A moment hierarchy for Fe₈ as a butterfly with four outer sites

All 8 sites are Fe³⁺ (s = 5/2). H = Σ J Sᵢ·Sⱼ over 13 bonds (model values, cm⁻¹):
J = 100 on 1–3, 1–4, 2–3, 2–4
J = 30 on 3–5, 3–7, 4–6, 4–8
J = 20 on 1–5, 1–6, 2–7, 2–8
J = 10 on 1–2
It has 1,679,616 states and 4 site symmetries. Enclose its ground-state energy E₀.

Bounds are rounded outwards (lower ones down, upper ones up). Gaps and percentages come from the printed bounds.

Luttinger–Tisza. As a matrix, J + diag(μ) ⪰ 0 for μ = 150 on {1,2}, 260 on {3,4} and 10 on {5,6,7,8}. Then H + ½Σ μSᵢ² is a sum of squares, and E₀ ≥ −½Σ μ s(s+1) = −½(2×150×8.75 + 2×260×8.75 + 4×10×8.75) ≥ −3762.5. With s² instead, unentangled states have ⟨H⟩ ≥ −2687.5.

Or split H into solvable pieces and their symmetry images, and add up the minima. S(A) sums the spins on the sites A:
  10 S₃·S(1,2,5,7) ≥ −10×(5/2)×(10 + 1) = −275; likewise S₄·S(1,2,6,8)
  65 S(1,2)·S(3,4) ≥ −65×5×(5 + 1) = −1950
  2.5 S(1,2,3)² ≥ 2.5×(1/2)×(3/2) = 1.875; likewise S(1,2,4)²
  10 S(1,3,5)² ≥ 10×(1/2)×(3/2) = 7.5; likewise S(1,4,6)², S(2,3,7)² and S(2,4,8)²
Pairs in several pieces get their full J: 2×5 = 10 on 1–2; 65 + 20 + 10 + 5 = 100 on 1–3; 20 + 10 = 30 on 3–5 (and pairs equivalent by symmetry). Subtract the squares' s(s+1) terms, 135×8.75 = 1181.25. So E₀ ≥ −2×275 − 1950 + 2×1.875 + 4×7.5 − 1181.25 = −3647.5. Luttinger–Tisza's optimum would make 65 S(1,2)·S(3,4) ≈ −2275, below its minimum.

From above, couple spins of sizes a and b to c (a ⊗ b → c), step by step. In a coupled state Sᵢ acts as gᵢS(A) (projection theorem), with g = 1 at first. Joining A to B adds the energy K times the product S(A)·S(B), where K = Σ J gᵢgⱼ over the bonds between them:
  Align S(1,2) to 5: g = 1/2, inner bonds 10×6.25 = 62.5.
  Align S(3,4) to 5: g = 1/2.
  Align S(5,6,7,8) to 10: g = 1/4.
  S(1,2) with S(3,4), 5 ⊗ 5 → 1: product (2 − 30 − 30)/2 = −29, K = 4×100×(1/2)×(1/2) = 100, energy −2900; g scales by 1/2 and 1/2.
  S(1,2,3,4) with S(5,6,7,8), 1 ⊗ 10 → 9: product (90 − 2 − 110)/2 = −11, K = 4×20×(1/4)×(1/4) + 4×30×(1/4)×(1/4) = 12.5, energy −137.5.
So E₀ ≤ 62.5 − 2900 − 137.5 = −2975, with S = 9.

Matrix-product states of spin 10 keeping 10, 30 and 82 multiplets (1 s) certify E₀ ≤ −3096.8, −3101.65 and −3101.65. From below, minimize ⟨H⟩ over moments that obey ⟨O†O⟩ ≥ 0 for O in a growing span of operators, and two commutator conditions that any ground state meets. Quadratics are Sᵢ·Sⱼ, Sᵢ×Sⱼ and the symmetric traceless tensors SᵢᵃSⱼᵇ (also with i = j). Gaps are relative to the best trial energy, −3101.65:
  the identity and the 8 spins, which is Luttinger–Tisza with the best μ (10 moments, <0.1 s): E₀ ≥ −3762.5, gap 21%
  + quadratics on the 13 bonds (81 moments, <0.1 s): E₀ ≥ −3122.1, gap 0.66%
  + quadratics on 26 pairs within distance 2 (128 moments, 0.3 s): E₀ ≥ −3108.4, gap 0.22%
  + quadratics on all 28 pairs (128 moments, 0.3 s): E₀ ≥ −3108.0, gap 0.20%
  + ⟨[H, Sᵢ·Sⱼ×Sₖ]⟩ = 0 (128 moments, 0.2 s): E₀ ≥ −3107.7, gap 0.20%
  + ⟨[O†, [H, O]]⟩ ≥ 0 (128 moments, 0.7 s): E₀ ≥ −3107.3, gap 0.18%
  + Sᵢ(Sⱼ·Sₖ) and Sᵢ·Sⱼ×Sₖ on connected sites (645 moments, 2 s): E₀ ≥ −3101.92, gap 0.0087%
So −387.740 ≤ E₀/8 ≤ −387.706. Entanglement gains at least −2687.5 + 3101.65 = 414.15 cm⁻¹, and the enclosure's width, 0.27, is 0.065% of that.

The quadratics gain 654.5 in reaching −3108.0. That bound falls to −3155.2 (7% of the gain lost) without Sᵢ·Sⱼ, falls to −3572.7 (71% of the gain lost) without Sᵢ×Sⱼ and barely changes without the tensors.

Uncertified mean ⟨Sᵢ·Sⱼ⟩ in the last relaxation (trial state in brackets), for 24 of the 28 pairs:
  distance 1: 6.25 (6.25) on 1–2, −7.31 (−7.31) on 4 pairs like 1–3, 5.12 (5.13) on 4 pairs like 1–5, −5.41 (−5.42) on 4 pairs like 3–5
  distance 2: 5.13 (5.13) on 4 pairs like 1–7, 6.15 (6.15) on 3–4, −4.95 (−4.96) on 4 pairs like 3–6
  distance 3: 6.19 (6.20) on 2 pairs like 5–8
The pieces' gap of 18% arises as the trial state's unrounded correlations give 10 S₃·S(1,2,5,7) ≈ −255 against −275, 65 S(1,2)·S(3,4) ≈ −1901 against −1950, 2.5 S(1,2,3)² ≈ 24 against 1.875 and 10 S(1,3,5)² ≈ 111 against 7.5.

With ⟨H⟩ at most the trial energy, quadratics and commutators certify that in any ground state ⟨Sᵢ·Sⱼ⟩ on 1–2 is in [5.98, 6.25], out of [−8.75, 6.25]. Likewise 74.1 ≤ S(S+1) ≤ 110.5, so the total spin is between 9 and 10.